Sums of squares for the gap of a 4-state chain with a matrix-product ground state

On an infinite chain with the states |0⟩, |1⟩, |2⟩, |3⟩, Ω has amplitudes ⋯A(s₁)A(s₂)⋯, where
A(0) = [[2,0], [0,1]]
A(1) = [[1,0], [0,0]]
A(2) = [[0,1], [0,0]]
A(3) = [[0,2], [−1,0]]
In H = Σhᵢ, each h projects 2 adjacent sites on the kernel of their density matrix in Ω. Bound the bulk gap Δ.

All bounds are rounded outwards (lower ones down, upper ones up). The percentage width comes from the printed bounds, as does the factor after “at least”, which is rounded down.

The entries of A(s₁)A(s₂) give the 2-site states that occur in Ω:
(1,1): 4|00⟩ + 2|01⟩ + 2|10⟩ + |11⟩ − |23⟩ − 2|33⟩
(1,2): 2|02⟩ + 4|03⟩ + |12⟩ + 2|13⟩ + |20⟩ + 2|30⟩
(2,1): −|03⟩ − 2|30⟩ − |31⟩
(2,2): |00⟩ − |32⟩ − 2|33⟩
They span 4 of 16 dimensions. Products of length 1 span all 2×2 matrices and 2 sites have exactly 4 zero-energy states. So on any longer stretch those differ only by their end indices, and Ω is the infinite chain's only one. The range of h, split into the parts P that it does not mix, is the orthogonal complement, spanned by these orthogonal vectors (squared norms in brackets):
P₁: φ₁ = |21⟩ (1)
P₂: φ₂ = |22⟩ (1)
P₃: φ₃ = |01⟩ − |10⟩ (2); φ₄ = |11⟩ + |23⟩ (2); φ₅ = |00⟩ − |01⟩ − |10⟩ + |32⟩ (4); φ₆ = |00⟩ − |11⟩ + |23⟩ − |32⟩ + |33⟩ (5); φ₇ = 3|00⟩ − 5|01⟩ − 5|10⟩ + 12|11⟩ − 12|23⟩ − 13|32⟩ + 8|33⟩ (580)
P₄: φ₈ = |02⟩ − |13⟩ (2); φ₉ = |12⟩ − |20⟩ (2); φ₁₀ = |02⟩ − |03⟩ + |13⟩ + |31⟩ (4); φ₁₁ = |03⟩ − |12⟩ − |20⟩ − |30⟩ + |31⟩ (5); φ₁₂ = 5|02⟩ − 3|03⟩ − 12|12⟩ + 5|13⟩ − 12|20⟩ + 8|30⟩ − 13|31⟩ (580)

The transfer map E(X) = ΣA(s)XA(s)ᵀ is [[5,5], [1,1]] on X₁₁,X₂₂ and [[2,−2], [−2,2]] on X₁₂,X₂₁. From x²(x − 4)(x − 6) = 0 its top eigenvalue is λ = 6, with left eigenvector L = diag(1, 1) and right R = diag(5, 1). The next in modulus is 4, so the correlation length is 2.47.

Upper bound. Superpose, with phases zˣ = e^(ikx), the states in which site x has B in place of A, where B(0) = 2e₁₂ − e₂₁, B(1) = 0, B(2) = −e₁₁, B(3) = −4e₁₁ in matrix units eᵢⱼ. A term of H feels only the copies with B under it, and each φ contributes:
φ | N = ⟨φ|BA + zAB⟩ | tr(N†LNR)/‖φ‖²
φ₁ | −e₁₁ | 5
φ₂ | −e₁₂ | 1
φ₃ | −2ze₁₂ − e₂₁ | 9/2
φ₄ | −2e₁₂ | 2
φ₅ | (−2+2z)e₁₂ − e₂₁ | 13/4 − 2 cos k
φ₆ | (−4+4z)e₁₂ + (−2+2z)e₂₁ | 72/5 − (72/5) cos k
φ₇ | (18+2z)e₁₂ + (−1+16z)e₂₁ | 1613/580 − (22/145) cos k
φ₈ | 2ze₁₁ − e₂₂ | 21/2
φ₉ | 2e₁₁ | 10
φ₁₀ | (−2+2z)e₁₁ + e₂₂ | 41/4 − 10 cos k
φ₁₁ | (4−4z)e₁₁ + (−2+2z)e₂₂ | 168/5 − (168/5) cos k
φ₁₂ | (18+2z)e₁₁ + (1−16z)e₂₂ | 1897/580 + (82/145) cos k
The sum 2916/29 − (1728/29) cos k, over λ²tr(LR) = 216, is the energy per site: 11/58 at k = 0. Copies 0,1,2,3 sites apart overlap by 47/18, 47/54, 56/81, 112/243, and the Fourier sum of all overlaps is the squared norm per site, 17/2. So Δ ≤ 11/493. The single mode Σₓe^(ikx)(Oₓ − ⟨O⟩)Ω with O = |3⟩⟨1| and k = 0 gives 0.112. Optimizing B on 1, 2, 3, 4 sites (12, 48, 192, 768 parameters, 2 s) gives Δ ≤ 0.0220456, 0.0220456, 0.0220456, 0.0220456 at k = 0.

Lower bounds. Let εₘ be the least nonzero level of m consecutive terms with open ends. Terms more than 1 apart commute, so their products are ≥ 0, and ‖h‖ ≤ 1. Squaring the block and adding its translates, as Knabe did, then gives Δ ≥ (mεₘ − 1)/(m − 1), which no length below makes positive. More flexibly, a semidefinite program makes Σᵢⱼhᵢhⱼ/(m − |i − j|) − γΣhᵢ/m + Y⊗1 − 1⊗Y ≥ 0 on the block, where Y acts on the excited states of m − 1 terms, within each class of strings that they connect. Over all translates Y cancels and only distant products are missing, so H² ≥ γH and Δ ≥ γ.
m | largest matrix | εₘ ≥ | unknowns in Y | γ | seconds
2 | 31 | 0.2289 | 32 | 0.0220455 | 0.03
3 | 127 | 0.1316 | – | not run | 0.01
4 | 511 | 0.0888 | – | not run | 0.3

What mattered at m = 2. Each version of that inequality is limited by a worst block state (uncertified), whose products at distance 0, 1, … add up to about the best γ, in units of its energy.
version | % of its energy in the leading parts of h | products by distance | γ
Y = 0 | P₃: 45, P₄: 44, P₁: 6, P₂: 5 | 1.000, −1.542 | none
full | P₄: 62, P₃: 23, P₁: 12, P₂: 3 | 1.0000, −0.9780 | 0.0220455
The best trial state puts 11, 2, 26, 61% of its energy in P₁, P₂, P₃, P₄.

So 0.0220455 ≤ Δ ≤ 0.0220456, a width of under 0.001% of the upper bound. The level ε₄ exceeds Δ by a factor of at least 4.0. A ring of 7 sites has gap 0.0220455 (uncertified).